Local energies for Rydberg atoms with blockade on an open ladder of four rungs

The bonds ⟨ij⟩ are 1–2, 1–3, 2–4, 3–4, 3–5, 4–6, 5–6, 5–7, 6–8, 7–8. Each atom is 0 or 1 (excited, at energy δ), and bonded atoms are never both excited. Each allowed flip has amplitude −g. Enclose the lowest eigenvalue E₀ for
  g = 1 on sites 1, 2, 7, 8 and 2 elsewhere; δ = −2 on sites 1, 2, 7, 8 and 2 elsewhere

Bounds are rounded outwards (lower ones down, upper ones up). Percentages come from the rounded numbers as printed.

No off-diagonal element is positive, so by Perron–Frobenius some ground state is nonnegative and has every symmetry. Up to the site permutations (1 2)(3 4)(5 6)(7 8) and (1 7)(2 8)(3 5)(4 6), the amplitudes (with their weights) are ψ₁ on 00000000 (1), ψ₂ on 10000000 (4), ψ₃ on 00100000 (4), ψ₄ on 10010000 (4), ψ₅ on 10001000 (4), ψ₆ on 10000100 (4), ψ₇ on 10000010 (2), ψ₈ on 10000001 (2), ψ₉ on 00100100 (2), ψ₁₀ on 10011000 (4), ψ₁₁ on 10010010 (4), ψ₁₂ on 10010001 (4), ψ₁₃ on 10011001 (2). The weight w counts the configurations that share an amplitude. H is symmetric for the squared norm Σ wψ², and ⟨H⟩ = Σ wψ(Hψ)/Σ wψ². On the amplitudes, H acts as
  (Hψ)₁ = −4ψ₂ − 8ψ₃
  (Hψ)₂ = −ψ₁ − 2ψ₂ − 2ψ₄ − 2ψ₅ − 2ψ₆ − ψ₇ − ψ₈
  (Hψ)₃ = −2ψ₁ + 2ψ₃ − ψ₄ − ψ₅ − ψ₆ − 2ψ₉
  (Hψ)₄ = −2ψ₂ − ψ₃ − 2ψ₁₀ − ψ₁₁ − ψ₁₂
  (Hψ)₅ = −2ψ₂ − ψ₃ − 2ψ₁₀ − ψ₁₂
  (Hψ)₆ = −2ψ₂ − ψ₃ − ψ₁₁
  (Hψ)₇ = −2ψ₂ − 4ψ₇ − 4ψ₁₁
  (Hψ)₈ = −2ψ₂ − 4ψ₈ − 4ψ₁₂
  (Hψ)₉ = −4ψ₃ + 4ψ₉ − 2ψ₁₀
  (Hψ)₁₀ = −2ψ₄ − 2ψ₅ − ψ₉ + 2ψ₁₀ − ψ₁₃
  (Hψ)₁₁ = −ψ₄ − ψ₆ − 2ψ₇ − 2ψ₁₁
  (Hψ)₁₂ = −ψ₄ − ψ₅ − 2ψ₈ − 2ψ₁₂ − 2ψ₁₃
  (Hψ)₁₃ = −2ψ₁₀ − 4ψ₁₂
The row sums are −12, −11, −5, −7, −6, −4, −10, −10, −2, −4, −6, −8, −6, so E₀ ≥ −12 (Gershgorin).

For any positive ψ, the lowest level is a weighted average of the entry-by-entry ratios Hψ/ψ, as the overlap of ψ with that nonnegative ground state shows. So the least ratio is a lower bound (Barta), while ⟨H⟩ is an upper bound. ψ = (5, 5, 2, 3, 3, 2, 5, 6, 1, 2, 3, 4, 3) gives Hψ = (−36, −42, −16, −23, −20, −15, −42, −50, −8, −12, −21, −32, −20), with ratios of about −7.2, −8.4, −8, −7.67, −6.67, −7.5, −8.4, −8.33, −8, −6, −7, −8, −6.67. The least gives E₀ ≥ −42/5 = −8.4, and ⟨H⟩ = (−180 − 840 − 128 − 276 − 240 − 120 − 420 − 600 − 16 − 96 − 252 − 512 − 120)/(25 + 100 + 16 + 36 + 36 + 16 + 50 + 72 + 2 + 16 + 36 + 64 + 18) = −3800/487 ≤ −7.8028.

ψ = (12, 14, 5, 8, 7, 5, 14, 18, 3, 4, 7, 11, 7) gives Hψ = (−96, −112, −40, −59, −52, −40, −112, −144, −16, −32, −55, −87, −52), with ratios of about −8, −8, −8, −7.375, −7.43, −8, −8, −8, −5.33, −8, −7.86, −7.91, −7.43. The least gives E₀ ≥ −8, and ⟨H⟩ = (−1152 − 6272 − 800 − 1888 − 1456 − 800 − 3136 − 5184 − 96 − 512 − 1540 − 3828 − 728)/(144 + 784 + 100 + 256 + 196 + 100 + 392 + 648 + 18 + 64 + 196 + 484 + 98) = −3424/435 ≤ −7.8712.

Hence −8 ≤ E₀ ≤ −7.8712, a gap of 3.3% of the trial energy's depth below the best unsymmetrized configuration (at −4). Numerically (uncertified) E₀ ≈ −7.8812, so the lower bound has 92% of the slack.